A ground-state bootstrap for a spin-½ chain with XYY, XZX and XX terms

Each site n ∈ ℤ has a spin ½, with Pauli matrices Xₙ, Yₙ, Zₙ, and

H = Σₙ [XₙYₙ₊₁Yₙ₊₂ + 0.5 XₙZₙ₊₁Xₙ₊₂ − XₙXₙ₊₁].

Without a trial state, bound ⟨XₙXₙ₊₁⟩ and the energy per site, e, in every translation-invariant ground state.

Bounds are rounded outwards (lower ones down, upper ones up). Widths and percentages come from the printed bounds.

A ground state is stationary and no local operator A can lower its energy, so ⟨[H, A]⟩ = 0 and ⟨A†[H, A]⟩ ≥ 0. Here

[H, Xₙ] = 2i(−Xₙ₋₂Yₙ₋₁Zₙ + 0.5Xₙ₋₁YₙXₙ₊₁ − Xₙ₋₁ZₙYₙ₊₁),
[H, Yₙ] = 2i(−Xₙ₋₁Zₙ − ZₙXₙ₊₁ + 0.5Xₙ₋₂Zₙ₋₁Zₙ − 0.5Xₙ₋₁XₙXₙ₊₁ + ZₙYₙ₊₁Yₙ₊₂ + 0.5ZₙZₙ₊₁Xₙ₊₂),
[H, Zₙ] = 2i(Xₙ₋₁Yₙ + YₙXₙ₊₁ + Xₙ₋₂Yₙ₋₁Xₙ − 0.5Xₙ₋₂Zₙ₋₁Yₙ + Xₙ₋₁XₙYₙ₊₁ − YₙYₙ₊₁Yₙ₊₂ − 0.5YₙZₙ₊₁Xₙ₊₂).

A semidefinite program over locally translation-invariant density matrices on four spins gives only ⟨XₙXₙ₊₁⟩ ≥ −1. Each line adds one equation, or the real part of one inequality, rescaled and with its strings translated to the origin. It was picked for its gain and brevity, from up to 12 violated ones tried at that step. Its value at the previous optimum and the program's new bound follow. Any last steps that gained almost nothing are left out.
- A = Y₁ + 2iZ₁X₂: ⟨20X₁X₂ − 8X₁X₃ − 10X₁Y₂Y₃ − 7X₁Z₂X₃ + 4X₁Z₂X₄⟩ ≥ 8 (was −28.00), and now ⟨XₙXₙ₊₁⟩ ≥ −0.233.
- A = Y₁X₂: ⟨2Z₁ + X₁X₂ + 2X₁Z₃ + 2X₁Z₂X₃ − X₁Z₂Z₃X₄⟩ = 0 (was −0.91), and now ⟨XₙXₙ₊₁⟩ ≥ −0.204.
- A = X₁Y₂: ⟨2Z₁ + X₁X₂ + 2X₁Z₂ + 2X₁Z₂X₃ + 2X₁Y₂Z₃Y₄ − 2X₁Z₂Y₃Y₄ − X₁Z₂Z₃X₄⟩ = 0 (was −1.25), and now ⟨XₙXₙ₊₁⟩ ≥ −0.185.
- A = Y₁Y₂ − Z₁Z₂: ⟨4X₁X₂ + 4X₁X₃ − 4X₁Y₂Y₃ − 3X₁Z₂X₃ − X₁Z₂X₄ − 2X₁Y₃Y₄ − X₁Z₃X₄⟩ ≥ 0 (was −1.13), and now ⟨XₙXₙ₊₁⟩ ≥ −0.174.

Starting afresh from ⟨XₙXₙ₊₁⟩ ≤ 1:
- A = Y₁X₂: ⟨2Z₁ + X₁X₂ + 2X₁Z₃ + 2X₁Z₂X₃ − X₁Z₂Z₃X₄⟩ = 0 (was 1.00), and now ⟨XₙXₙ₊₁⟩ ≤ 0.975.
- A = Y₁Z₂: ⟨2X₁X₃ + Z₁X₃ − 2X₁Z₂Z₃ + 2Y₁Y₂X₃ + X₁Z₂Z₃Z₄ − 2Y₁Y₂Y₃Y₄ − Y₁Y₂Z₃X₄⟩ = 0 (was 1.57), and now ⟨XₙXₙ₊₁⟩ ≤ 0.965.
- A = 3X₁ + Z₁Z₂: ⟨4X₁X₂ − 6X₁X₃ + 3Z₁X₃ − 40X₁Y₂Y₃ − 13X₁Z₂X₃ − 6X₁Z₂Z₃ + 6Y₁Y₂X₃ + 3X₁Z₂Z₃Z₄ − 6Y₁Y₂Y₃Y₄ − 3Y₁Y₂Z₃X₄⟩ ≥ 0 (was −5.33), and now ⟨XₙXₙ₊₁⟩ ≤ 0.938.

Starting afresh from e ≤ 1.407:
- A = 2Z₁ − iY₁X₂: ⟨10X₁X₂ − 4X₁X₃ − 13X₁Y₂Y₃ − 5X₁Z₂X₃ − 4X₁Z₂Z₃ + 2X₁Z₂X₄⟩ ≥ 4 (was −20.67), and now e ≤ 0.107.
- A = 2Y₁Z₂ + Z₁Y₂: ⟨20X₁X₂ + 16X₁X₃ − 24X₁Y₂Y₃ − 15X₁Z₂X₃ + 8X₁Z₂Z₃ − 4X₁Z₂X₄ − 8X₁Y₃Y₄ − 4X₁Z₃X₄⟩ ≥ 0 (was −19.98), and now e ≤ −0.024.
- A = Y₂ + iX₁Z₂: ⟨4X₁X₂ − 2X₁X₃ − 4X₁Y₂Y₃ − 2X₁Z₂X₃ + 2X₁Y₃Y₄ + X₁Z₃X₄⟩ ≥ 2 (was −1.16), and now e ≤ −0.167.

The state may be averaged over complex conjugation and over the Pauli strings that commute with H, which settles many equations. With the remaining ones that fit the window (for single strings A within it), and the inequalities of all A on k adjacent spins, the bounds are as follows. Widths are those of e, relative to the estimate |e| ≈ 1.33425 from the trial state below.

spins | k | equations | ⟨XₙXₙ₊₁⟩ | e | width / |e| | time
3 | 1 | 1 | −0.609 to 0.999 | −1.490 to 0.076 | 117% | 0.07 s
4 | 2 | 5 | −0.079 to 0.902 | −1.453 to −0.395 | 79% | 0.1 s
5 | 3 | 22 | 0.342 to 0.862 | −1.3407 to −0.957 | 29% | 2 s
6 | 3 | 92 | 0.399 to 0.859 | −1.335 to −0.992 | 26% | 27 s

A matrix-product state of bond dimension 32 has ⟨XₙXₙ₊₁⟩ = 0.7206 and proves e ≤ −1.33425. On five spins:

conditions | ⟨XₙXₙ₊₁⟩
equations only | −0.836 to 0.874
equations, k = 1 | −0.344 to 0.874
equations, k = 2 | −0.029 to 0.874
equations, k = 3 | 0.342 to 0.862
e ≤ −1.33425 only | 0.652 to 0.784
equations, k = 3, e ≤ −1.33425 | 0.706 to 0.734

The interval from commutators, of width 0.520, is 3.9 times wider than the one from the trial energy, of width 0.132. On five spins positivity alone gives e ≥ −1.3407, and commutators add nothing to these digits. Without a trial state, the best bounds are 0.399 ≤ ⟨XₙXₙ₊₁⟩ ≤ 0.859 and −1.335 ≤ e ≤ −0.992. They come from the first table's row for six spins. The programs' certificates are not printed.